Choosing N-representability conditions beyond P, Q and G: 6 electrons in 6 orbitals of protonated hydrogen cyanide with its C–N–H4 angle at 95°

Protonated hydrogen cyanide (CH₂N⁺, SMILES C#[NH+]), with its C–N–H4 angle set to 95°. It lies in the xy plane. Bond lengths in Å: C–N 1.13; C–H3 1.07; N–H4 1.02. We keep 6 electrons in 6 localized RHF/cc-pVDZ orbitals, and freeze the other 8. Filled in the mean field: 1 = σ(C–H3), 2 = σ(C–N–H4), 3 = πz(C–N). Empty: 4 = π*(C–N), 5 = πz*(C–N), 6 = σ*(C–H3).

H = Σ h_pq E_pq + ½ Σ (pq|rs)(E_pq E_rs − δ_qr E_ps), where E_pq = a_p†a_q + b_p†b_q, and a and b annihilate up and down electrons. Our bounds are for this finite model, defined by these rounded integrals, with h_pq = h_qp, (pq|rs) = (qp|rs) = (rs|pq) and all others zero. Repulsion integrals under 2 were replaced by their mean field. All energies are in millihartree.
h11 = −3244, h22 = −3357, h33 = −3140, h44 = −2829, h55 = −2768, h66 = −2150, h12 = 24, h14 = −25, h16 = −306, h24 = −26, h26 = −9, h35 = −8, h46 = −17
(11|11) = 725, (11|22) = 317, (11|33) = 390, (11|44) = 492, (11|55) = 444, (11|66) = 659, (22|22) = 659, (22|33) = 495, (22|44) = 457, (22|55) = 476, (22|66) = 289, (33|33) = 553, (33|44) = 479, (33|55) = 539, (33|66) = 353, (44|44) = 560, (44|55) = 500, (44|66) = 441, (55|55) = 557, (55|66) = 399, (66|66) = 682
(12|12) = 7, (13|13) = 18, (14|14) = 51, (15|15) = 41, (16|16) = 150, (23|23) = 23, (24|24) = 81, (25|25) = 15, (26|26) = 3, (34|34) = 15, (35|35) = 155, (36|36) = 10, (45|45) = 22, (46|46) = 26, (56|56) = 21
(11|12) = 8, (11|16) = 37, (11|24) = 84, (11|35) = 120, (11|46) = −3, (22|12) = −12, (22|14) = 16, (22|16) = 60, (22|24) = −91, (22|26) = 5, (22|35) = −89, (22|46) = 7, (33|12) = −5, (33|16) = 82, (33|24) = −18, (33|26) = 2, (33|35) = −41, (33|46) = 2, (44|14) = −2, (44|16) = 108, (44|24) = 41, (44|35) = 37, (55|12) = −3, (55|16) = 95, (55|24) = −6, (55|26) = 2, (55|35) = −18, (66|12) = 8, (66|16) = −31, (66|24) = 74, (66|26) = −2, (66|35) = 106, (66|46) = −3
(12|14) = 15, (12|24) = 6, (12|26) = 4, (12|35) = 6, (12|46) = 11, (13|15) = 25, (13|36) = 12, (13|56) = 17, (14|26) = 11, (14|46) = 32, (15|23) = 4, (15|25) = −2, (15|36) = 17, (15|56) = 25, (16|24) = 25, (16|26) = 3, (16|35) = 35, (23|25) = −12, (23|45) = 13, (24|35) = 85, (24|46) = −2, (25|34) = 9, (26|46) = 9, (34|45) = 7, (35|46) = −3, (36|56) = 14

How cheaply can we bound the energy E of the lowest singlet to within 1? The variational 2-RDM (two-electron reduced density matrix) lower bound, or bootstrap, is a semidefinite program. Its unknowns are the one- and two-body moments (expectation values), and it minimizes ⟨H⟩ under conditions that the true state meets. The moments that it finds, the minimizer, need not be those of any state. They can be taken real, and averaged over spin rotations and the changes of orbitals' signs that leave H unchanged. We start with the sum rules ⟨N⟩ = 6, ⟨E_pq N⟩ = 6⟨E_pq⟩ and ⟨S²⟩ = 0, and with ⟨O†O⟩ ≥ 0 for every O that removes two electrons (the P condition), adds two (Q) or moves one (G). At each step we try further conditions, going on to larger ones, up to a limit, if none gains much. We shortlist them by their results, and from that list keep the cheapest that meets the target, or else the cheapest that gains at least nine tenths as much as the best.

For orbital 1, say, α1 = a1†a1, β1 = b1†b1, α1′ = 1 − α1, n1 = E11, m1 = 2 − n1, S1 is its spin, and z1, s1 and d1 project on zero, single and double occupation. A configuration lists the number of electrons in each orbital. The upper bound comes from a truncated configuration-interaction (CI) trial state, here multireference CISD (up to two electrons moved from 222000 or 220020), at −12894.92. Its main configurations, with their weights rounded down, are 222000 95.3%, 220020 2.2%, 211110 1.0%, 022002 0.55%, 202200 0.20%, 121011 0.14%. We build several such states with the help of full CI, which is affordable here, and pick one with a small error. Full CI also guides the search, by showing how much is left to gain. Numbers are computed in floating point unless they are called proved. Proved bounds are rounded outwards. Unproved energies and gains can be off by 1 in their last digit, as we round them so that they add up. Working uses the printed numbers, an expectation value given without working uses the unrounded moments, and a 0 may be a small number rounded.

Step 1. P, Q and G give −12900.46, which leaves a gap of 5.54. We show a few of the moments, rounded, in units of 10⁻⁴. We mostly pick ones that differ a lot from the trial state's, or that a test below depends on.
moment | meaning | trial state | minimizer
z1 | σ(C–H3) empty | 72 | 93
m1m2 | holes in σ(C–H3) times holes in σ(C–N–H4) | 6 | 103
m1m3 | holes in σ(C–H3) times holes in πz(C–N) | 24 | 115
S1·S2 | spin correlation of σ(C–H3) and σ(C–N–H4) | −4 | −10
S1·S4 | spin correlation of σ(C–H3) and π*(C–N) | 1 | 9
E61² | a pair from σ(C–H3) to σ*(C–H3) | −1499 | −1700
E42E53 | electrons from σ(C–N–H4) to π*(C–N) and from πz(C–N) to πz*(C–N) | −1977 | −2225
Against the trial state, the minimizer changes the terms of H that move no electrons by +7.7. Among the others, it saves most on moving two electrons from σ(C–N–H4) and πz(C–N) to π*(C–N) and πz*(C–N) (−3.8), then a pair from σ(C–H3) to σ*(C–H3) (−3.0), then a pair from πz(C–N) to πz*(C–N) (−1.9).
With K = n4 + n5 + n6 electrons excited, ⟨K(K − 1)⟩/⟨K⟩ would be 1 for double excitations alone. It is 1.03 in the trial state and 1.40 in the minimizer, whose excitations come in larger bunches.

Erdahl's T1 condition is ⟨O†O + OO†⟩ ≥ 0 for any sum O of products of three annihilators. The three-body terms cancel. The negative eigenvalues of the whole T1 matrix, over spin orbitals, add up to −847 in those units, with most weight on products of the orbitals 146 (13%), 156 (9%), 235 (9%) and 135 (6%).

To find the numbered tests, we scan thousands of simple inequalities at the minimizer, and pick a few that it breaks, favouring short ones with a large estimated gain.

(1) W = S1·S3 − S1·S4 vanishes unless σ(C–H3) has an unpaired electron. If only orbital 3 has one too, W ≥ −¾, and if only 4 has, W ≥ −¼. If both have, W is 0 in the quartet and ±½√3 in the doublets. So, rounding down, W ≥ −⅞ s1.
⟨⅞ s1 + S1·S3 − S1·S4⟩ = ⅞(5) + (−12) − 9 ≈ −16.6, which is impossible. The trial state gives 6.6.

(2) The spin of σ(C–H3) can't pair fully with σ(C–N–H4), πz(C–N) and σ*(C–H3) at once. They have spin j ≤ 3/2, and its product with a spin ½ is at least −(j + 1)/2. So S1·(S2 + S3 + S6) ≥ −(5/4) s1.
⟨(5/4) s1 + S1·S2 + S1·S3 + S1·S6⟩ = (5/4)(5) + (−10) + (−12) + (−2) = −17.75, which is impossible. The trial state gives 8.6. Mixing in 17.75/26.35 ≈ 67% of the trial state would repair it, so alone it can close at most that much of the gap.

Braces limit O to some orbitals. Three sets in braces give the orbitals for each of O's three factors. Doublet or quartet limits O to that spin. We can ask that a few orbitals have a positive reduced density matrix, with only the electron numbers and spins that the other orbitals can complete. Its higher moments are new unknowns, shared with any other condition on those orbitals.
A condition's cost is its number of Lagrange multipliers: one for an equation or inequality, and r(r + 1)/2 for each spin block with r rows, which makes 2034 for P, Q and G. Its least eigenvalue is that of its matrix at the current minimizer, in the moments' units, with a row for each distinct product of operators. Its gain is the rise in the bound when we add it and solve again. A density matrix has a row for each allowed state. Higher moments are chosen to make the least eigenvalue as large as possible, even where kept conditions share them.
To search for good orbitals for a type of condition, we estimate the gains of many choices, solve with up to three of the most promising, and list the best. Other candidates may just take the orbitals of a numbered test. In all we solve with 14 conditions, and list 7.
condition | cost | least eigenvalue | gain
(2) alone | 1 | – | 0.24
T1 on {1,4,6} | 37 | −18 | 0.35
doublet T1 on {4,6}{4,6}{1,2,6} | 55 | −21 | 0.81
density matrix of {1,3,4} | 105 | −0.94 | 0.15
density matrix of {1,4,6} | 105 | −1.1 | 0.59
(1) for every choice of orbitals | 120 | – | 0.21
T1 on {1,2}{4,5,6}{4,5,6} | 192 | −19 | 0.88
We keep doublet T1 on {4,6}{4,6}{1,2,6}, and the gap falls to 4.73.

Step 2.
moment | meaning | trial state | minimizer
z1 | σ(C–H3) empty | 72 | 90
m1m3 | holes in σ(C–H3) times holes in πz(C–N) | 24 | 187
m3n6 | holes in πz(C–N) times electrons in σ*(C–H3) | 22 | 138
S1·S3 | spin correlation of σ(C–H3) and πz(C–N) | −11 | −22
E42E53 | electrons from σ(C–N–H4) to π*(C–N) and from πz(C–N) to πz*(C–N) | −1977 | −2183
⟨K(K − 1)⟩/⟨K⟩ is 1.45, against 1.03 in the trial state.

T2 is like T1, but for products of a creator followed by two annihilators. The negative eigenvalues of T1 add up to −729, led by 156 (14%), 356 (10%), 124 (9%) and 234 (6%). Those of T2 add up to −3531, led by 3†16 (4%), 5†35 (4%), 1†16 (3%) and 3†15 (3%).

(3) The spin of σ(C–H3) can't pair fully with πz(C–N) and σ*(C–H3) at once. They have spin j ≤ 1. So S1·(S3 + S6) ≥ −s1.
⟨s1 + S1·S3 + S1·S6⟩ = 11 + (−22) + (−3) = −14, which is impossible. The trial state gives 7.3. So alone it can close at most 14/21.3 ≈ 66% of the gap.

(4) W = 2 S1·S3 − S1·S4 vanishes unless σ(C–H3) has an unpaired electron. If only orbital 3 has one too, W ≥ −3/2, and if only 4 has, W ≥ −¼. If both have, W is ¼ in the quartet and −¼ ± ½√7 in the doublets. So, rounding down, W ≥ −(13/8) s1.
⟨(13/8) s1 + 2 S1·S3 − S1·S4⟩ = (13/8)(11) + 2(−22) − 7 ≈ −33, which is impossible. The trial state gives 11.4. So alone it can close at most 33/44.4 ≈ 74% of the gap.

We solve with 19 conditions, and list 10.
condition | cost | least eigenvalue | gain
(3) alone | 1 | – | 0.14
(4) alone | 1 | – | 0.19
T1 on {1,5,6} | 37 | −22 | 0.10
quartet T2 on {1,3,5} | 45 | −21 | 0.24
density matrix of {1,3,5} | 105 | −2.0 | 0.24
density matrix of {1,3,6} | 105 | −1.8 | 0.38
(4) for every choice of orbitals | 120 | – | 0.20
doublet T1 on {3,5}{1,3,6}{3,5,6} | 136 | −29 | 0.63
T1 on {1,3,5}{3,5,6}{3,5,6} | 163 | −29 | 0.71
T1 on {1,2}{4,5,6}{4,5,6} | 192 | −22 | 0.14
The last addition has cut the gain of T1 on {1,2}{4,5,6}{4,5,6} from 0.88 to 0.14. We keep T1 on {1,3,5}{3,5,6}{3,5,6}, and the gap falls to 4.02.

Step 3.
moment | meaning | trial state | minimizer
n4 | electrons in π*(C–N) | 191 | 244
z1 | σ(C–H3) empty | 72 | 89
n4n6 | electrons in π*(C–N) times electrons in σ*(C–H3) | 6 | 76
S1·S4 | spin correlation of σ(C–H3) and π*(C–N) | 1 | 8
E42E53 | electrons from σ(C–N–H4) to π*(C–N) and from πz(C–N) to πz*(C–N) | −1977 | −2166
⟨K(K − 1)⟩/⟨K⟩ is 1.27, against 1.03 in the trial state.

The negative eigenvalues of T1 add up to −429, led by 134 (8%), 256 (7%), 245 (7%) and 126 (6%). Those of T2 add up to −2372, led by 4†16 (4%), 1†16 (3%), 1†15 (3%) and 6†16 (3%).

(5) The spin of π*(C–N) can couple to σ(C–H3) only while that holds one electron, and S1·S4 is −¾ in a singlet and ¼ in a triplet. So S1·S4 ≤ ¼ s1.
⟨¼ s1 − S1·S4⟩ = ¼(11) − 8 = −5.25, which is impossible. The trial state gives 4.3. So alone it can close at most 5.25/9.55 ≈ 55% of the gap.

We solve with 23 conditions, and list 10.
condition | cost | least eigenvalue | gain
(5) alone | 1 | – | 0.05
(5) for every choice of orbitals | 30 | – | 0.05
doublet T1 on {1,3}{1,3}{5,6} | 36 | −8.5 | 0.13
T1 on {2,4,5} | 37 | −2.8 | 0.00
T1 on {1,3}{1,3}{5,6} | 39 | −8.5 | 0.13
quartet T2 on {2,3,4} | 45 | −6.3 | 0.08
doublet T1 on {3,5}{1,3,6}{3,5,6} | 136 | 0 | 0.00
T1 on {1,4,5,6} | 220 | −10 | 0.48
quartet T2 on {1,3,5,6} | 300 | −16 | 0.85
density matrices of {1,2,4}, {1,3,4} and {1,4,6} | 315 | −1.0 | 0.40
We keep quartet T2 on {1,3,5,6}, and the gap falls to 3.17.

Step 4.
moment | meaning | trial state | minimizer
n4 | electrons in π*(C–N) | 191 | 232
m1m2 | holes in σ(C–H3) times holes in σ(C–N–H4) | 6 | 66
m1n6 | holes in σ(C–H3) times electrons in σ*(C–H3) | 251 | 291
E41² | a pair from σ(C–H3) to π*(C–N) | −631 | −716
E42E53 | electrons from σ(C–N–H4) to π*(C–N) and from πz(C–N) to πz*(C–N) | −1977 | −2128
Against the trial state, the minimizer changes the terms of H that move no electrons by +6.0. Among the others, it saves most on moving two electrons from σ(C–N–H4) and πz(C–N) to π*(C–N) and πz*(C–N) (−2.6), then a pair from σ(C–N–H4) to π*(C–N) (−1.2), then a pair from πz(C–N) to πz*(C–N) (−1.2).
⟨K(K − 1)⟩/⟨K⟩ is 1.20, against 1.03 in the trial state.

The negative eigenvalues of T1 add up to −332, led by 256 (7%), 134 (7%), 245 (6%) and 116 (6%). Those of T2 add up to −1573, led by 5†34 (4%), 4†16 (3%), 1†24 (3%) and 1†25 (3%).

(6) This tests the amplitude for moving a pair from σ(C–H3) to π*(C–N) with the T1 operators u = a1b1a6, v = b1a2a4, w = a3b3a6 and x = a4b4a6, writing (u,v) for ⟨u†v + vu†⟩.
(u,u) = ⟨α1β1α6 + α1′β1′α6′⟩ = ⟨½ n6 + z1 − ½ m1n6⟩ = ½(152) + 82 − ½(291) = 12.5
(v,v) = ⟨β1α2α4 + β1′α2′α4′⟩ = ⟨½ n4 + ¼ m1m2 − ¼ m1n4 − ¼ m2n4 − ⅓ S1·S2 − ⅓ S1·S4 + ⅓ S2·S4⟩ = ½(232) + ¼(66) − ¼(105) − ¼(277) − ⅓(−9) − ⅓(3) + ⅓(−92) ≈ 8.3
(w,w) = ⟨α3β3α6 + α3′β3′α6′⟩ = ⟨½ n6 + z3 − ½ m3n6⟩ = ½(152) + 248 − ½(36) = 306
(x,x) = ⟨α4β4α6 + α4′β4′α6′⟩ = ⟨1 − n4 − ½ n6 + d4 + ½ n4n6⟩ = 10000 − 232 − ½(152) + 47 + ½(54) = 9766
(u,v) = ⟨−a1†a6†a4a2⟩ = ⟨−⅙ E12E64 + ⅙ E62E14⟩ = −⅙(−19) + ⅙(3) ≈ 3.7
(u,w) = ⟨a3†b3†b1a1⟩ = ⟨½ E31²⟩ = ½(93) = 46.5
(u,x) = ⟨a4†b4†b1a1⟩ = ⟨½ E41²⟩ = ½(−716) = −358
(v,w) = 0
(v,x) = ⟨a6†b4†b1a2⟩ = ⟨⅓ E41E62 + ⅙ E61E42⟩ = ⅓(−326) + ⅙(−420) ≈ −179
(w,x) = ⟨a4†b4†b3a3⟩ = ⟨½ E43²⟩ = ½(−326) = −163
For O = 20u + 5v − 3w + x, (O,O) = 400(12.5) + 25(8.3) + 9(306) + 9766 + 200(3.7) − 120(46.5) + 40(−358) − 30(0) + 10(−179) − 6(−163) = −2244.5, which is impossible. The trial state gives 1821. So alone it can close at most 2244.5/4065.5 ≈ 55% of the gap.

T2′ extends T2 by letting each of its two squares add its own single annihilators, on any of the same orbitals, to O.
We solve with 29 conditions, and list 12. From a long list like this one we also drop some at random, but never the best of all.
condition | cost | least eigenvalue | gain
(6) alone | 1 | – | 0.07
quartet T2 on {2,4,6} | 45 | −7.5 | 0.04
density matrix of {1,4,6} | 105 | −0.46 | 0.08
T1 on {1,4,5,6} | 220 | −9.1 | 0.39
quartet T2 on {1,2,4,6} | 300 | −13 | 0.19
density matrices of {1,2,4}, {1,4,6} and {2,4,6} | 315 | −0.85 | 0.15
T1 on {4,6}{1,3,4}{1,2,3,4} | 396 | −10 | 0.26
T2′ on {1,2,4,6}†{1,4}{2,4} | 744 | −16 | 0.21
density matrix of {1,2,4,6} | 860 | −0.61 | 0.84
T1 on {1,2,4,5,6} | 875 | −14 | 0.60
density matrices of {1,2,4,6} and {1,4,5,6} | 1720 | −0.62 | 1.15
all of T1 | 2695 | −20 | 1.20
We keep the density matrices of {1,2,4,6} and {1,4,5,6}, and the gap falls to 2.02.

Step 5. The unit is now 10⁻⁵.
moment | meaning | trial state | minimizer
m2 | holes in σ(C–N–H4) | 1663 | 1988
n4 | electrons in π*(C–N) | 1907 | 2252
m2n4 | holes in σ(C–N–H4) times electrons in π*(C–N) | 2085 | 2547
m3n5 | holes in πz(C–N) times electrons in πz*(C–N) | 10517 | 10968
E42E53 | electrons from σ(C–N–H4) to π*(C–N) and from πz(C–N) to πz*(C–N) | −19768 | −21379

The negative eigenvalues of T1 add up to −618, led by 255 (10%), 355 (9%), 245 (9%) and 335 (9%). Those of T2 add up to −3245, led by 3†25 (8%), 5†35 (7%), 3†35 (6%) and 3†24 (4%).

(7) This tests the amplitude for moving two electrons from σ(C–N–H4) and π*(C–N) to πz(C–N) and πz*(C–N) with the T1 operators u = a2a4a6 and v = a3a5a6.
(u,u) = ⟨α2α4α6 + α2′α4′α6′⟩ = ⟨½ m2 − ¼ m2n4 − ¼ m2n6 + ¼ n4n6 + ⅓ S2·S4 + ⅓ S2·S6 + ⅓ S4·S6⟩ = ½(1988) − ¼(2547) − ¼(91) + ¼(94) + ⅓(−947) + ⅓(12) + ⅓(−54) ≈ 28.3
(v,v) = ⟨α3α5α6 + α3′α5′α6′⟩ = ⟨½ m3 − ¼ m3n5 − ¼ m3n6 + ¼ n5n6 + ⅓ S3·S5 + ⅓ S3·S6 + ⅓ S5·S6⟩ = ½(6185) − ¼(10968) − ¼(307) + ¼(300) + ⅓(−835) + ⅓(24) + ⅓(−117) ≈ 39
(u,v) = ⟨a3†a5†a4a2⟩ = ⟨⅙ E32E54 − ⅙ E52E34⟩ = ⅙(−420) − ⅙(−188) ≈ −39
For O = 4u + 3v, (O,O) = 16(28.3) + 9(39) + 24(−39) ≈ −132, which is impossible. The trial state gives 4.9.

We solve with 9 conditions, and list 7.
condition | cost | least eigenvalue | gain
(7) alone | 1 | – | 0.01
T1 on {6}{2,3}{4,5} | 46 | −5.5 | 0.02
density matrices of {1,2,3}, {1,2,5}, {2,3,4} and {3,4,5} | 420 | −1.4 | 0.06
all of T1 | 2695 | −64 | 0.32
T2 on {1,2,3,4,5}†{3,4,5}{1,2,3,4,5} | 6600 | −78 | 0.27
T2′ on {1,2,3,4,5} | 10455 | −110 | 0.47
T2′ on {2,3,4,5,6}†{1,2,3,5}{1,3,4,5,6} | 16513 | −144 | 0.84
We keep T2′ on {2,3,4,5,6}†{1,2,3,5}{1,3,4,5,6}, and the gap falls to 1.18.

We stop here, as the conditions have grown too costly.

These five additions cost 18751, and fall short of the target. Leaving out each addition in turn would lose 0.00, 0.00, 0.00, 0.22 and 0.84. For comparison, P, Q and G would leave 2.01 with all of T1 at a cost of 2695, or 0.84 with all of T2′ at a cost of 30201.

For the conditions that we kept, the Lagrange multipliers write H as a constant plus terms with nonnegative expectation values (a sum-of-squares certificate, too long to print). Rounding them and the trial state, checking in exact arithmetic and rounding the result outwards proves −12896.11 ≤ E ≤ −12894.92.
Evaluating the certificate in the trial state shows where the remaining gap is, rounded so as to add up: 0.04 in P, 0.07 in Q, 0.54 in G, 0.13 in the density matrices of {1,2,4,6} and {1,4,5,6} and 0.40 in T2′ on {2,3,4,5,6}†{1,2,3,5}{1,3,4,5,6}. The other conditions have under 0.01 each. Full CI gives −12895.66, so 0.74 of the gap is the trial state's own error.